Temple and Schur bounds for Cr₃ as a triangle

All 3 sites are Cr³⁺ (s = 3/2). H = Σ J Sᵢ·Sⱼ over 3 bonds (model values, cm⁻¹):
J = 16 on 1–2
J = 14 on 1–3
J = 10 on 2–3
Bound E(S), the lowest energy of total spin S, and find the ground state's spin.

Bounds are rounded outwards (lower ones down, upper ones up), and the terms of Schur's sum are rounded up. Errors and differences come from the printed numbers.

With S(…) summing spins, H is H₀ = 10 S₂·S₃ + 14 S₁·S(2,3) plus V = 2 S₁·S₂. If S(2,3) has spin a, H₀ has Kambe's levels ε = −2 a(a+1) + 7 S(S+1) − 63.75. Also 2 S₁·S₂ ≥ −2×(3/2)×(3/2 + 1) = −7.5.

By Weyl, a sector's nth level is at least its nth ε − 7.5; ρ is this bound for n = 2. Its first Kambe state has ⟨H⟩ = η ≥ E, where each bond of V adds J × projection factors × the dot product of the groups it joins. V's squared elements w to other states follow from 6j symbols, and only nonzero ones are listed. Temple gives E ≥ η − Σw/(ρ − η) if η < ρ. The Schur complement gives E ≥ L if L < ρ and Σ w/(ε − 7.5 − L) ≤ η − L.

S = 3/2, 4 multiplets: a = 3 at ε = −61.5, 2 at −49.5, 1 at −41.5, 0 at −37.5.
  η = −61.5 + 2×(1/2)×(−6) = −67.5, and ρ = −57.
  To a = 2 at −49.5: w = 2²×63/80 = 3.15
  Temple: E ≥ −67.5 − 3.15/10.5 ≥ −67.800.
  Schur: L = −67.792 works, as 3.15/10.792 ≤ 0.2919 ≤ 0.292.

S = 1/2, 2 multiplets: a = 2 at ε = −70.5, 1 at −62.5.
  η = −70.5 + 2×(1/2)×(−9/2) = −75, and ρ = −70.
  To a = 1 at −62.5: w = 2²×3/4 = 3
  Temple: E ≥ −75 − 3/5 ≥ −75.600.
  Schur: L = −75.542 works, as 3/5.542 ≤ 0.5414 ≤ 0.542.

Diagonalization certifies −67.712520 ≤ E(3/2) ≤ −67.712519. Errors from that upper end, relative to η − E ≈ −67.5 + 67.712519 = 0.212519, with Schur and Ritz keeping the lowest Kambe states exactly:
  Weyl: ≥ −69 (606%)
  Temple: ≥ −67.800 (41%)
  1 state: ≥ −67.792 (37%), ≤ −67.5 (100%)
  2 states: ≥ −67.7143 (0.84%), ≤ −67.7071 (2.5%)
  3 states: ≥ −67.712567 (0.023%), ≤ −67.71238 (0.065%)
Second-order perturbation theory, −67.5 − 3.15/12 ≈ −67.763, is too low by 24% of η − E.

For other spins Weyl gives E(5/2) ≥ −34 from a = 3, E(7/2) ≥ 15 from a = 3, E(9/2) ≥ 78 from a = 3. So S = 1/2 is lowest, by between −67.71252 + 75 = 7.28748 and −67.712519 + 75.542 = 7.829481 cm⁻¹.